Enclosing the natural occupation numbers of 1H-1,2,3-triazole

1H-1,2,3-Triazole, C₂H₃N₃, is the planar ring NH–N–N–CH–CH, numbered 1 to 5 in that order. The ring atoms lie on a circle in the yz plane, with z pointing from its centre to N1 and numbers increasing from +z towards +y, and outside bonds are radial. It has N1–N2 = 1.34, N2–N3 = 1.29, N3–C4 = 1.36, C4–C5 = 1.38, C5–N1 = 1.35, N–H = 1.01 and C–H = 1.09 Å. Ĥ is the Coulomb Hamiltonian of 6 π electrons (30 more are frozen) in 5 orbitals: π₁² π₂² π₃² of Hartree–Fock (RHF) in cc-pVDZ, and the 2 virtual π combinations closest to the STO-3G space. Its rounded integrals define a finite-basis problem, not the continuum one. Energies are in mEh, with totals counted from E(RHF) = −240.786 Eh. The Fock levels are π₁ −641 (38% on N1), π₂ −422 (41% on N3), π₃ −357 (36% on C4), π₄ 228 (37% on N2) and π₅ 318 (45% on C4). Percentages are uncertified weights of orbitals on atoms and, below, of vectors in excitations i → a of the RHF determinant (only the largest are listed).

ψ is the lowest of 50 ¹A′ states (in Cs), and n₁ ≥ … ≥ n₅ are the eigenvalues of its spin-summed one-electron density matrix. Given sharp floors L under its energy and β under the next level, bound them from the energies E and occupations of trial states φ: the normalized Møller–Plesset wavefunctions through a given order. Bounds are rounded outwards. Widths are taken from the printed bounds; other table entries, intermediate steps and diagnostics use unrounded values.

As an exception, sums of occupations come from their rounded bounds. The margin (±) from Weyl's inequality is rounded up.

The second ¹A′ level (35% π₃ → π₄), rounded down, is β = 249. A verified Cholesky factorization of Ĥ − β plus a rank-one term proves that only ψ lies below it (this step needs the whole matrix, and is not timed below). A converged Temple bound gives L ≈ −56.636. By Eckart, the angle between φ and ψ has sin²θ ≤ (E − L)/(β − L). Half of any orbital's occupation is a probability, sin²α, and no measurement separates two states by more than their angle, so α moves by at most θ. By min–max this holds for each n_k.

Order 2 lies 2.0522 above L, so θ ≤ arcsin √(2.0522/305.636) ≈ 0.08204. Its n₄ = 0.0566 has α = 0.1690, so ψ's lies between 2 sin²(0.1690 − θ) and 2 sin²(0.1690 + θ), in [0.015, 0.124]. Its n₃ = 1.9509 has α = 1.4135, so ψ's lies between 2 sin²(1.4135 − θ) and 2 sin²(1.4135 + θ), in [1.887, 1.989]. Weyl's inequality with the trace distance gives only n₄ = 0.0566 ± 0.164, which does not even prove it positive. The last column divides by the uncertified true n₄ = 0.0805.
φ | dimension | ms to find φ | E − L | θ ≤ | true θ (uncertified) | n₃ of φ | of ψ | n₄ of φ | of ψ | width/n₄
RHF | 1 | <0.1 | 56.6 | 0.446 | 0.26 | 2 | [1.629, 2] | 0 | [0, 0.371] | 4.6
order 1 | 28 | <0.1 | 9.83 | 0.181 | 0.11 | 1.9745 | [1.832, 2] | 0.0305 | [0, 0.180] | 2.2
order 2 | 50 | 0.2 | 2.05 | 0.0821 | 0.053 | 1.9509 | [1.887, 1.989] | 0.0566 | [0.015, 0.124] | 1.4
order 3 | 50 | 0.2 | 0.457 | 0.0387 | 0.025 | 1.9382 | [1.908, 1.963] | 0.0700 | [0.044, 0.102] | 0.72
order 4 | 50 | 0.2 | 0.106 | 0.0187 | 0.013 | 1.9322 | [1.918, 1.946] | 0.0761 | [0.062, 0.092] | 0.37
order 6 | 50 | 0.3 | 0.00602 | 0.00444 | 0.0031 | 1.9283 | [1.9249, 1.9316] | 0.0798 | [0.0763, 0.0833] | 0.087
order 8 | 50 | 0.4 | 0.000306 | 0.00101 | 0.00068 | 1.9276 | [1.9268, 1.9284] | 0.0804 | [0.0795, 0.0812] | 0.021

With order 8's θ ≤ 0.00101:
occupation | φ's natural orbital | in φ | α | in ψ
n₁ | 77% π₁ | 1.9850 | 1.4841 | [1.98464, 1.98535]
n₂ | 42% π₂ | 1.9551 | 1.4204 | [1.9545, 1.9558]
n₃ | 59% π₃ | 1.9276 | 1.3794 | [1.9268, 1.9284]
n₄ | 97% π₄ | 0.0804 | 0.2018 | [0.0795, 0.0812]
n₅ | 97% π₅ | 0.0519 | 0.1618 | [0.0512, 0.0526]

The weak occupations, from n₄ on, add up to [0.1307, 0.1338], while 6 less the others gives [0.1304, 0.1341]. Between 0.02 and 1.98, a common rule for choosing active orbitals, lie n₂ to n₅, and provably no others. Lowering L by 0.1 would widen n₄ to [0.066, 0.096], by 1 to [0.041, 0.132] and by 10 to [0.001, 0.277].